Periodic minorants for the fluxonium potential 0.5φ² + 16 cos φ + 1.6 cos 2φ

A Josephson junction shunted by an inductor, at half a flux quantum, has H = 4n² + V in units of its charging energy, with V = 0.5φ² + 16 cos φ + 1.6 cos 2φ. Here n = −i d/dφ, and φ runs over the whole line. Bound the two lowest levels, E₀ and E₁.

Bounds, including those on π² and E₁ − E₀, are rounded outwards (lower ones down, upper ones up). Gaps come from the printed numbers.

Replacing the cosines by −17.6 leaves an oscillator of frequency √8, so E₀ ≥ −16.19 and E₁ ≥ −13.36. To do better, take a whole number M, put z = cos(φ/M), and keep the first J of the positive terms in φ² = M²[2(1 − z) + (1/3)(1 − z)² + (4/45)(1 − z)³ + …], for |φ| ≤ πM. Neumann cuts at ±πM only lower the levels, so in each parity the lesser of the inner level and the least V outside is a lower bound. With M = 3, V > 26.5 outside, as π² > 9.8, and J = 1 gives V ≥ 51.2z⁶ − 76.8z⁴ + 64z³ + 28.8z² − 57z + 7.4 inside. The inner problem's lowest even and odd states ψ have the sign of a factor G, so μₜ = ∫zᵗGψ dφ are moments of a positive measure (Handy and Bessis). Write (H − E)Gh(z) = GR, with primes for d/dz. Then ∫GRψ dφ = 0 is their recursion.
For E₀, with G = 1 and μ₀ = 1:
  R = ((4/9)z² − 4/9)h″ + (4/9)zh′ + (51.2z⁶ − 76.8z⁴ + 64z³ + 28.8z² − 57z + 7.4 − E)h
  51.2μₜ₊₆ − 76.8μₜ₊₄ + 64μₜ₊₃ + 28.8μₜ₊₂ − 57μₜ₊₁ + [(1/45)(20t² + 333) − E]μₜ − (4/9)t(t − 1)μₜ₋₂ = 0
  μ₆ = (−37 + 5E + 285μ₁ − 144μ₂ − 320μ₃ + 384μ₄)/256
  μ₇ = (−353μ₁ + 45Eμ₁ + 2565μ₂ − 1296μ₃ − 2880μ₄ + 3456μ₅)/2304
  μ₈ = (−919 + 135E + 7695μ₁ − 4714μ₂ + 90Eμ₂ − 3510μ₃ + 7776μ₄ − 5760μ₅)/4608
At E = −5.8,
  h = −z⁸ + 3z⁷ + z⁶ − 4z⁵ − 0.4z⁴ + 0.4z³ + 0.733z² + 0.273z + 0.053
  h′ = −8z⁷ + 21z⁶ + 6z⁵ − 20z⁴ − 1.6z³ + 1.2z² + 1.466z + 0.273
  h″ = −56z⁶ + 126z⁵ + 30z⁴ − 80z³ − 4.8z² + 2.4z + 1.466
  R = −51.2z¹⁴ + 153.6z¹³ + 128z¹² − 499.2z¹¹ + 65.92z¹⁰ + 535.08z⁹ − (2090221/5625)z⁸ − (205517/1875)z⁷ + (1364558/5625)z⁶ − (523006/5625)z⁵ − (10964/1125)z⁴ + (535903/45000)z³ − (8303/9000)z² − (5441/15000)z + 1081/22500
R is positive for −1 < z < 1, with minimum 9.4×10⁻⁴ at z ≈ 0.556. As h > 0 too, the local energy E + R/h exceeds E, and E₀ > −5.8 (Barta).
For E₁, with G = sin(φ/6) and μ₀ = 1:
  R = ((4/9)z² − 4/9)h″ + ((8/9)z + 4/9)h′ + (51.2z⁶ − 76.8z⁴ + 64z³ + 28.8z² − 57z + 338/45 − E)h
  51.2μₜ₊₆ − 76.8μₜ₊₄ + 64μₜ₊₃ + 28.8μₜ₊₂ − 57μₜ₊₁ + [(2/45)(10t² + 10t + 169) − E]μₜ + (4/9)tμₜ₋₁ − (4/9)t(t − 1)μₜ₋₂ = 0
  μ₆ = (−338 + 45E + 2565μ₁ − 1296μ₂ − 2880μ₃ + 3456μ₄)/2304
  μ₇ = (−20 − 378μ₁ + 45Eμ₁ + 2565μ₂ − 1296μ₃ − 2880μ₄ + 3456μ₅)/2304
  μ₈ = (−934 + 135E + 7615μ₁ − 4804μ₂ + 90Eμ₂ − 3510μ₃ + 7776μ₄ − 5760μ₅)/4608
At E = −5.65,
  h = z⁸ + z⁷ − 1.4z⁶ − 2z⁵ − 0.2z⁴ + 0.74z³ + 0.676z² + 0.248z + 0.039
  h′ = 8z⁷ + 7z⁶ − 8.4z⁵ − 10z⁴ − 0.8z³ + 2.22z² + 1.352z + 0.248
  h″ = 56z⁶ + 42z⁵ − 42z⁴ − 40z³ − 2.4z² + 4.44z + 1.352
  R = 51.2z¹⁴ + 51.2z¹³ − 148.48z¹² − 115.2z¹¹ + 190.08z¹⁰ + 73.688z⁹ − (2929223/22500)z⁸ + (154601/22500)z⁷ + (11803/300)z⁶ − (207667/11250)z⁵ − (499/22500)z⁴ + (99653/45000)z³ − (2339/9000)z² − (4997/45000)z + 1357/60000
R is positive for −1 < z < 1, with minimum 0.0015 at z ≈ 0.607. Also h > 0, so E₁ > −5.65.

The table has the best bounds found for other M and J too, each with an exactly checked h. Diagonalization guides the choice of M, E and the highest moment, and the times leave out the lower orders run first. The gap is from E₀'s lower bound to its best upper bound, which is given below, relative to E₁ − E₀ ≈ 0.00437.

M | J | highest moment in either parity | E₀ ≥ | E₁ ≥ | gap | seconds
3 | 1 | 20 | −5.61 | −5.60 | 94 | 0.4
3 | 2 | 24 | −5.261 | −5.257 | 15 | 0.5
4 | 1 | 32 | −5.43 | −5.43 | 53 | 0.8
4 | 3 | 32 | −5.1999 | −5.1955 | 0.61 | 1
5 | 4 | 48 | −5.197286 | −5.192917 | 0.016 | 5
6 | 8 | 48 | −5.1972169 | −5.1928467 | 4.1×10⁻⁴ | 6

For M = 4 and J = 3 the potential is (9216z⁸ − 18432z⁶ + 17280z⁴ − 32z³ − 7848z² − 1056z + 1664)/45. Moments up to z⁸, z¹², z¹⁶, z²⁰, z²⁴ and z³² give E₀ ≥ −10.0, −7.3, −5.44, −5.216, −5.2043 and −5.1999.

From above, a Gaussian of variance v, and φ times it, have the energies
  1/v + 0.5v + 16 exp(−0.5v) + 1.6 exp(−2v)
  3/v + 1.5v + 16(1 − v) exp(−0.5v) + 1.6(1 − 4v) exp(−2v)

oscillator states of each parity | v | E₀ ≤ | E₁ ≤
1 | 3 | 5.41 | −1.68
4 | 0.7 | −5.184 | −5.1885
12 | 0.7 | −5.1972150 | −5.1928454
45 | 0.6 | −5.1972151 | −5.1928454

So the best bounds put the transition energy E₁ − E₀ in [0.0043684, 0.0043715].